Effective mass along ∇x from the ground state's density, in a tetragonal lattice with space group P4cc

In the infinite continuum, H = −∇² + (∇²√ρ)/√ρ has ground state √ρ, where

ρ = 1 − 0.06 C₁ − 0.15 C₂ + 0.35 C₃
C₁ = cos x + cos y
C₂ = sin 2z
C₃ = sin 2x sin y sin z − sin x sin 2y sin z

The coordinates are the phases of the reciprocal basis vectors, in which ∇² = ∂x² + ∂y² + 0.75∂z². For small k along ∇x the lowest band is φ|k|². Bound φ = m/m*, which is also a mean-field condensate's superfluid fraction at this density.

Bounds are rounded outwards (lower ones down, upper ones up). Percentages come from the printed numbers.

For periodic u, the state √ρ exp(iκ(x + u)) has energy κ²J, where J = ⟨ρ|∇(x + u)|²⟩ is a mean over the cell. The best u is exact to order κ², so φ = min J. Subdividing the cell proves 0.39 ≤ ρ ≤ 1.61, so φ ≥ 0.39. By Cauchy–Schwarz, any conserved current also gives a lower bound. A uniform one gives φ ≥ 1/⟨1/ρ⟩ ≥ 0.94, and straight streamlines (Leggett) the mean of each line's harmonic mean, φ ≥ 0.96. At fixed x, ρ averages to 1 − 0.06 cos x, so the best u(x) gives the harmonic mean of that, φ ≤ 0.999.

Any u has a residual r = ∇·ρ∇(x + u), and correcting it would lower J by exactly ⟨r (−∇·ρ∇)⁻¹ r⟩. Replacing ρ there by its extremes puts the minimum between J − R/0.39 and J − R/1.61, where R = ⟨r (−∇²)⁻¹ r⟩. These 29 waves are needed, with −∇²f = tf:

wave | t | mean square
f₁ = sin x | 1 | 1/2
f₂ = cos 2x sin y sin z | 5.75 | 1/8
f₃ = cos x sin 2y sin z | 5.75 | 1/8
f₄ = sin x cos y | 2 | 1/4
f₅ = cos x sin y sin z | 2.75 | 1/8
f₆ = sin 2x | 4 | 1/2
f₇ = sin x sin 2z | 4 | 1/4
f₈ = sin 2y sin z | 4.75 | 1/4
f₉ = sin x cos y cos 2z | 5 | 1/8
f₁₀ = cos 2x sin y cos z | 5.75 | 1/8
f₁₁ = cos x sin 2y cos z | 5.75 | 1/8
f₁₂ = sin 2x cos 2z | 7 | 1/4
f₁₃ = cos 2x sin 2y sin z | 8.75 | 1/8
f₁₄ = sin 3x cos y | 10 | 1/4
f₁₅ = sin x cos 3y | 10 | 1/4
f₁₆ = cos 3x sin y sin z | 10.75 | 1/8
f₁₇ = cos x sin 3y sin z | 10.75 | 1/8
f₁₈ = cos 2x sin y cos 3z | 11.75 | 1/8
f₁₉ = cos x sin 2y cos 3z | 11.75 | 1/8
f₂₀ = sin 3x cos y cos 2z | 13 | 1/8
f₂₁ = sin x cos 3y cos 2z | 13 | 1/8
f₂₂ = sin 4x | 16 | 1/2
f₂₃ = sin 3x cos 3y | 18 | 1/4
f₂₄ = sin 4x cos 2z | 19 | 1/4
f₂₅ = sin 4x cos 2y | 20 | 1/4
f₂₆ = sin 2x cos 4y | 20 | 1/4
f₂₇ = sin 3x cos 3y cos 2z | 21 | 1/8
f₂₈ = sin 4x cos 2y cos 2z | 23 | 1/8
f₂₉ = sin 2x cos 4y cos 2z | 23 | 1/8

∇x·∇C₁ = −f₁, ∇x·∇C₂ = 0 and ∇x·∇C₃ = 2 f₂ − f₃. So u = 0 has r = 0.06 f₁ + 0.7 f₂ − 0.35 f₃ and R = 0.06²×(1/2)/1 + 0.7²×(1/8)/5.75 + 0.35²×(1/8)/5.75 ≈ 0.015115, giving 0.961 ≤ φ ≤ 0.991. Next vary u in f₁, f₂ and f₃.

−∇·(C₁∇f₁) = f₄ + f₆
−∇·(C₂∇f₁) = f₇
−∇·(C₃∇f₁) = −(1/2) f₅ + f₁₃ − (3/2) f₁₆
−∇·(C₁∇f₂) = (15/8) f₅ + (27/8) f₁₃ + (31/8) f₁₆
−∇·(C₂∇f₂) = (17/8) f₁₀ − (29/8) f₁₈
−∇·(C₃∇f₂) = (1/8) f₄ − (5/16) f₉ − (5/8) f₁₄ − (5/8) f₁₅ + (13/16) f₂₀ + (13/16) f₂₁ + f₂₂ + (9/8) f₂₃ − (19/16) f₂₄ − (5/4) f₂₅ − (21/16) f₂₇ + (23/16) f₂₈
−∇·(C₁∇f₃) = (15/8) f₅ + (19/8) f₈ + (27/8) f₁₃ + (31/8) f₁₇
−∇·(C₂∇f₃) = (17/8) f₁₁ − (29/8) f₁₉
−∇·(C₃∇f₃) = (1/8) f₄ − (1/4) f₆ − (5/16) f₉ + (7/16) f₁₂ + (5/8) f₁₄ − (5/8) f₁₅ − (13/16) f₂₀ + (13/16) f₂₁ − (9/8) f₂₃ + (5/4) f₂₆ + (21/16) f₂₇ − (23/16) f₂₉

With coefficients c₁, c₂ and c₃, J = 1 − 0.06 c₁ − 0.175 c₂ + 0.0875 c₃ + 0.5 c₁² + 0.71875 c₂² + 0.71875 c₃². Near its minimum, u = 0.06 f₁ + 0.12 f₂ − 0.06 f₃ has J ≈ 0.984888 and
r = 0.01 f₂ − 0.005 f₃ + 0.000975 f₄ + 0.01725 f₅ − 0.00165 f₆ + 0.009 f₇ − 0.00855 f₈ + 0.0065625 f₉ + 0.03825 f₁₀ − 0.019125 f₁₁ + 0.0091875 f₁₂ − 0.00885 f₁₃ + 0.039375 f₁₄ + 0.013125 f₁₅ + 0.0594 f₁₆ − 0.01395 f₁₇ − 0.06525 f₁₈ + 0.032625 f₁₉ − 0.0511875 f₂₀ − 0.0170625 f₂₁ − 0.042 f₂₂ − 0.070875 f₂₃ + 0.049875 f₂₄ + 0.0525 f₂₅ + 0.02625 f₂₆ + 0.0826875 f₂₇ − 0.060375 f₂₈ − 0.0301875 f₂₉.
Then R ≈ 0.000508 (its largest parts being 14% from f₂₃, 11% from f₂₂ and 8.9% from f₁₈), so 0.98358 ≤ φ ≤ 0.98458. The best u has the symmetry of ∇x·∇ρ, and all such waves up to a cutoff give:

symmetrized waves in u | J ≤ | φ ≥ | φ ≤ | width/(1 − φ) | time
19 with t ≤ 5.75 | 0.98482 | 0.98364 | 0.98454 | 5.7% | 14 ms
43 with t ≤ 10.75 | 0.98473 | 0.98377 | 0.98450 | 4.7% | 2 ms
95 with t ≤ 18.75 | 0.98450 | 0.98406 | 0.98440 | 2.2% | 11 ms
214 with t ≤ 31.75 | 0.984320 | 0.984293 | 0.984314 | 0.13% | 13 ms
368 with t ≤ 45 | 0.9843101 | 0.9843045 | 0.9843088 | 0.027% | 34 ms

So 1.0159413 ≤ m*/m ≤ 1.0159458. Second order in ρ − 1 gives 1 − 0.015115, which is provably too high, by about 3.7% of 1 − φ. Along ∇z, φ lies in [0.98435, 0.98436], so that direction is lighter.

Changing the modulation gives:

ρ | second order | certified φ
1 − 0.03 C₁ − 0.075 C₂ + 0.175 C₃ | 0.9962 | [0.9961, 0.9962]
1 − 0.15 C₂ + 0.35 C₃ | 0.9867 | [0.9861, 0.9862]
1 − 0.06 C₁ + 0.35 C₃ | 0.9849 | [0.9844, 0.9845]
1 − 0.06 C₁ − 0.15 C₂ | 0.9982 | [0.9981, 0.9982]